The transverse-field Ising model on a closed ladder of 3 rungs with crossed diagonals, at Γ = 3

With Pauli matrices on 6 sites, H = C − Γ Σ Xᵢ and C = Σ J ZᵢZⱼ over 15 bonds:
J = 1 on 1–2, 1–3, 1–4, 1–5, 1–6, 2–3, 2–4, 2–5, 2–6, 3–4, 3–5, 3–6, 4–5, 4–6, 5–6
Bound the lowest energy E₀.

Bounds are rounded outwards (lower ones down, upper ones up), and the values g(b) are rounded down before they are summed. Errors come from the printed bounds.

C is least, −3, in 20 configurations, such as {1,2,3} down, which frustrates 1–2, 1–3, 2–3, 4–5, 4–6, 5–6. So −3 − 6×3 = −21 ≤ E₀ ≤ −18, the energy with every X = 1. Give each site half of its bonds' energy, of size at most ½Σ|J|. Xᵢ anticommutes with that, so E₀ ≥ −6×√(3² + 2.5²) ≥ −23.431. That ignores frustration. Sharing out only 0.25C, and bounding the rest by C's minimum, E₀ ≥ −0.75×3 − 6×√(3² + 0.625²) ≥ −20.637.

No off-diagonal element is positive, so E₀ ≥ min Hψ/ψ over configurations, for any ψ > 0 (Barta). Take ψ = r^(C/2) with r = 0.882. If flipping site i raises C by 2bᵢ, then Hψ/ψ = Σ g(bᵢ) with g(b) = −b/2 − 3×0.882ᵇ, which is at least −4.102 at b = 5, −3.559 at 3, −3.146 at 1, −2.902 at −1, −2.873 at −3, −3.121 at −5. The worst configuration at each value of C:
C | configurations | down spins of the worst | Hψ/ψ
−3 | 20 | {1,2,3} | 6g(1) ≥ −18.876
−1 | 30 | {1,2} | 2g(3) + 4g(−1) ≥ −18.726
5 | 12 | {1} | g(5) + 5g(−3) ≥ −18.467
15 | 2 | {} | 6g(−5) ≥ −18.726
So Barta's bound is E₀ ≥ −18.876.

The eigenvector certifies −18.76334 ≤ E₀ ≤ −18.76333. It has mean X ≈ 0.97, and weight ≈ 0.42 on the 20 minima of C. Optimized Barta and Rayleigh bounds, with sizes counted after symmetry, and errors from that upper end relative to the 0.76333 that it gains below −18:
  log ψ ∝ C (1 parameter): −18.863 (13%) and −18.76322 (0.014%)
  + any function of each bᵢ (3 parameters): −18.76334 (<0.01%) and −18.76333 (<0.01%)
Minimizing ⟨H⟩ subject only to ⟨O†O⟩ ≥ 0 needs no enumeration. It gives −18.776 (1.7%; 4 moments) with O spanned by 1 and single Paulis, −18.776 (1.7%; 6 moments) with bond ZZ too and −18.76334 (<0.01%; 13 moments, 0.4 s) with all bond strings.

The two simple lower bounds at other fields, each retuned, with wC shared out among the sites and the rest bounded by C's minimum:
Γ | w | anticommutation ≥ | r | Barta ≥ | E₀ ≤
0.25 | 0 | −4.50 | 0.603 | −3.91 | −3.59
1 | 0.1 | −8.89 | 0.767 | −7.61 | −7.34
10 | 0.8 | −61.79 | 0.9555 | −60.34 | −60.31